Local-energy lower bounds in the triplet M = 0⁻ sector of charges −1, −1, +3 with masses 1, 1, ∞ in a plane

Particles 1, 2 and 3 have charges −1, −1, +3 and masses 1, 1, ∞, and move in a continuous plane, with 1/r potentials. The first two are identical, with spin ½. With ħ = 1,
H = p₁²/2 + p₂²/2 − 3/r₁ − 3/r₂ + 1/r₁₂,
where r₁ and r₂ are measured from particle 3.
The triplet M = 0⁻ sector has angular momentum 0, odd parity under reflection and antisymmetry in the positions of 1 and 2. It has no s orbitals, so its continuum starts at E∞ = −2, the 2p energy of the pair (1, 3). Bound the bottom E₁ of its spectrum from below without knowing any higher level, with gaps relative to the binding energy B = E∞ − E₁.

Bounds and the final range are rounded outwards (lower ends down, upper ends up). Gaps come from the printed numbers.

Barta's inequality. Every function of the sector is A times a function of r₁, r₂, r₁₂, with A = x₁y₂ − y₁x₂. Take φ = N exp(−S) with N = A, which needn't be normalizable. Writing ψ = φf gives ⟨H⟩ = ∫ |φ|² Σᵢ|∇ᵢf|²/(2mᵢ) + ⟨Hφ/φ⟩, so E₁ is at least the infimum of the local energy Hφ/φ = V + Σᵢ(ΔᵢS − |∇ᵢS|² + 2∇ᵢS·∇ᵢN/N)/(2mᵢ), as the kinetic energy annihilates N. The poles of the potential V cancel if S's slope in each distance is exactly that pair's reduced mass times its attraction, divided by ½ (in a plane) plus the order of N's zero where that pair meets, here 1 × 3/1.5 and −0.5 × 1/1.5. That gives S₀ = 2r₁ + 2r₂ − (1/3)r₁₂ and, with θᵢ the angle at particle i,
Hφ/φ = −37/9 + (2/3) cos θ₁ + (2/3) cos θ₂.
This is least on a straight line, since a stationary triangle would need all three cosines' coefficients to share a strict sign. With particle 1, 2 or 3 in the middle it is −37/9, −37/9 or −25/9, so E₁ ≥ −37/9. Dropping the repulsion gives −4, which is better. From above, 145 Hylleraas terms give E₁ ≤ −3.20994, which sets the scale B ≈ 1.210.

Cubic corrections. Take S = S₀ + P/(ℓ² + r₁² + r₂²) with ℓ = 2, where the cubic P leaves those slopes unchanged wherever two particles meet. Hφ/φ is concave in P, so the best P solves a convex problem. Its terms were dropped one at a time, always the one least missed on a sample of triangles. The table admits them in the reverse order, and gives the best bound so far:
term added | E₁ ≥ | gap/B
r₁₂² | −37/9 | 0.74
(r₁³ + r₂³) | −3.712 | 0.41
(r₁ + r₂)(r₁r₂ − r₁₂²) | −3.571 | 0.30
r₁₂³ | −3.568 | 0.30
[r₁r₂(r₁ + r₂ − r₁₂) + r₁₂(r₁² + r₂²)/2] | −3.438 | 0.19
(r₁² + r₂²) | −3.413 | 0.17
With all the terms, ℓ = 0.3 gives −3.483, ℓ = 0.7 gives −3.443 and ℓ = 6 gives −3.482.

Certificates. Clearing denominators turns Hφ/φ − E into a polynomial of degree 11, and its Bernstein coefficients are checked to be nonnegative on boxes of size and shape that cover all triangles, however large. With P's coefficients rounded, which can cost a little,
P = 0.49r₁₂² − 0.52(r₁³ + r₂³) proves E₁ ≥ −3.723;
P = 0.37r₁₂² − 0.24(r₁³ + r₂³) − 0.065(r₁ + r₂)(r₁r₂ − r₁₂²) proves E₁ ≥ −3.581;
P = 0.26(r₁² + r₂²) + 0.28r₁₂² − 0.48(r₁³ + r₂³) − 0.17r₁₂³ − 0.25(r₁ + r₂)(r₁r₂ − r₁₂²) + 0.33[r₁r₂(r₁ + r₂ − r₁₂) + r₁₂(r₁² + r₂²)/2] proves E₁ ≥ −3.42. On a few triangles, the local energy of S₀ compares as follows with that for the last P, whose three parts use the unrounded slopes:
r₁, r₂, r₁₂ | Hφ/φ for S₀ | S's three slopes | V | terms linear in S | quadratic term | Hφ/φ
0.7, 1.4, 1.4 | −3.36 | 2.00, 1.80, −0.126 | −5.71429 | 5.79955 | −3.37190 | −3.28664
0.7, 1.4, 2.1 | −2.78 | 2.04, 1.85, −0.145 | −5.95 | 6.00 | −3.26 | −3.21
0.7, 3.5, 2.8 | −4.11 | 2.06, 1.51, −0.0500 | −4.79 | 4.99 | −3.28 | −3.08
0.7, 3.5, 4.2 | −2.78 | 2.09, 1.58, −0.126 | −4.905 | 5.068 | −3.000 | −2.837
1.4, 7, 7 | −3.39 | 2.10, 1.51, −0.0876 | −2.43 | 2.52 | −3.20 | −3.11
2.8, 3.5, 0.7 | −4.11 | 1.89, 1.69, −0.233 | −0.50 | 0.74 | −3.31 | −3.07

What holds the cubic bound down at ℓ = 2. The dual optimum (uncertified) is a distribution over the triangles where Hφ/φ is least, here with r₁ ≤ r₂. Each row merges nearby triangles and shows the heaviest:
weight | r₁, r₂, r₁₂
61% | 1.26, 1.26, 2.08
26% | 0.275, 0.860, 0.585 (flat)
13% | infinitely large, as 0.09 : 1.00 : 0.91 (flat)
< 1% | all others

Higher degrees. Take S = S₀ + P/(ℓ² + r₁² + r₂²)ⁿ, with P of degree 2n + 1 and ℓ from a coarse scan:
n | coefficients | ℓ | E₁ ≥ | gap/B | seconds
1 | 6 | 2 | −3.413 | 0.17 | 0.4
2 | 23 | 1 | −3.2431 | 0.027 | 2
3 | 55 | 1 | −3.21606 | 0.0051 | 8
4 | 106 | 1 | −3.2111 | 9.6e-4 | 40
So −3.2111 ≤ E₁ ≤ −3.20994. The binding energy lies between 1.20994 and 1.21110.